Barta bounds for the odd (1,0) level of charges 1 and 1 in a plane at R = 10

An electron in ℝ² has H = −½Δ − 1/r_A − 1/r_B in atomic units, with A and B fixed 10 apart. With ξ = (r_A+r_B)/10 and η = (r_B−r_A)/10, the odd (1,0) state is y f(ξ)g(η), y being the coordinate across the axis, where f has one node and g has no node. We enclose its energy E without any integral.

Bounds are rounded outwards (lower ones down, upper ones up). Gaps come from the printed bounds.

For E = −(1/50)p², 2r_Ar_B(H−E) acts on fg as the sum of
X = −(ξ²−1)∂² − 3ξ∂ + p²(ξ²−1) − 20ξ and Y = −(1−η²)∂² + 3η∂ + p²(1−η²).
X's second eigenvalue α and Y's lowest β grow with p and cancel at this level, so α + β ≥ 0 at some p proves E ≥ −(1/50)p². Barta's inequality, applied between the nodes, keeps them within the ranges of Xf/f and Yg/g for trial functions with the right numbers of nodes. These ratios have poles unless Xf and Yg vanish at the nodes.

From below, take p = 2.83, t = (ξ−1)/(ξ+1) in [0,1), and f = (ξ+1)^(2.04) e^(−2.83ξ)h(t). Then Xf/f has the term (5.66×3.54 − 20)ξ ≥ 0.0364, and the rest is −14.6064 − 5.1816t − [t(1−t)²h″ + (1.5 − 9.24t − 3.58t²)h′]/h. Put h = (t−0.156)exp(∫v dt) with v = ℓ + (t−0.156)(−0.01), where ℓ ≈ 0.1285 has the least degree that makes Xf vanish at 0.156. That makes the rest
−5.1861 + 0.1024t + 0.0927t² − 0.0280t³ + 0.0028t⁴ − 0.0001t⁵,
which runs from −5.1861 at t = 0 to −5.0164 at 1. Adding the ξ term's 0.0364, α ≥ −5.150.
Put g = exp(∫v dη) with v = 2.41η − 0.65η³. Then Yg/g = 8.0089 − 8.0089η² − (1−η²)(2.41 + 3.8581η² − 3.133η⁴ + 0.4225η⁶) + 3η(2.41η − 0.65η³)
= 5.5989 − 2.227η² + 5.0411η⁴ − 3.5555η⁶ + 0.4225η⁸,
whose turning and end values are 5.5989 at η = 0, 5.2902 at ±0.57, 5.3983 at ±0.87 and 5.2800 at ±1. So β ≥ 5.280, α + β ≥ 0.13, and E ≥ −(1/50)(2.83)² ≥ −0.1602. Here and below, coefficients are shown rounded, but each step and value uses the exact ones.

From above, take p = 2.803, and f = (ξ+1)^(2.067) e^(−2.803ξ)h(t). Then Xf/f has the term (5.606×3.567 − 20)ξ ≤ −0.003398, and the rest is −14.6881 − 5.3060t − [t(1−t)²h″ + (1.5 − 9.078t − 3.634t²)h′]/h. Put h = (t−0.1583)exp(∫v dt) with v = ℓ + (t−0.1583)(−0.015), where ℓ ≈ 0.1253 has the least degree that makes Xf vanish at 0.1583. That makes the rest
−5.4040 + 0.0002t + 0.0237t² − 0.0337t³ + 0.0043t⁴ − 0.0002t⁵,
whose turning and end values are −5.4040 at t = 0, −5.4019 at 0.52 and −5.4098 at 1. Adding the ξ term's −0.003398, α ≤ −5.405.
Put g = exp(∫v dη) with v = 2.481η − 0.813η³. Then Yg/g = 7.8568 − 7.8568η² − (1−η²)(2.481 + 3.7164η² − 4.0341η⁴ + 0.6610η⁶) + 3η(2.481η − 0.813η³)
= 5.3758 − 1.6492η² + 5.3115η⁴ − 4.6951η⁶ + 0.6610η⁸,
whose turning and end values are 5.3758 at η = 0, 5.2215 at ±0.46, 5.3767 at ±0.81 and 5.0040 at ±1. So β ≤ 5.377, α + β ≤ −0.028, and E ≤ −(1/50)(2.803)² ≤ −0.15713.

At p = 2.83, α's floor −5.150 becomes −10.57 with the node 0.156 at 0.146, −6.40 with the node 0.156 at 0.166 and −5.148 without the coefficient −0.01. At p = 2.83, β's floor 5.280 becomes −1.95 without the coefficient 2.41 and 4.84 without the coefficient −0.65. A floor can rise here because the certificate's numbers were rounded. Without (ξ+1)^(2.04), Xf/f would fall like −11.51ξ and give no bound.

Tuning p, the nodes and the polynomials in the two exponents, of the listed degrees in t and η, gives these bounds on E. It starts from a fit to the finite-difference results below. The slack is how far the floors lie under α and β at the true p.
degrees | lower | upper | gap/(−E) | slack under α, β | time
1, 0 | −0.219 | −0.141 | 49% | 0.005, 5 | 50 ms
1, 2 | −0.1610 | −0.1534 | 4.8% | 0.005, 0.4 | 60 ms
2, 4 | −0.1588 | −0.1573 | 0.95% | 0.0005, 0.09 | 70 ms
2, 6 | −0.15811 | −0.15785 | 0.16% | 0.0005, 0.01 | 60 ms
3, 8 | −0.158019 | −0.157974 | 0.028% | 1×10⁻⁶, 0.003 | 70 ms
4, 12 | −0.1579951 | −0.1579937 | 0.00089% | <10⁻⁶, 9×10⁻⁵ | 90 ms
5, 16 | −0.157994389 | −0.157994353 | 2.3×10⁻⁵% | <10⁻⁶, 2×10⁻⁶ | 0.1 s

Finite differences, uncertified, give E ≈ −0.157994 and α = −β ≈ −5.321, with f vanishing at t ≈ 0.158. At degree 4, the best Yg/g touches its floor at ±0.57 (weight 0.82) and ±1.00 (weight 0.18), the weights being the Lagrange multipliers of the search for the highest floor. As a distribution these have ⟨η²⟩ = 0.45, against the true 0.42.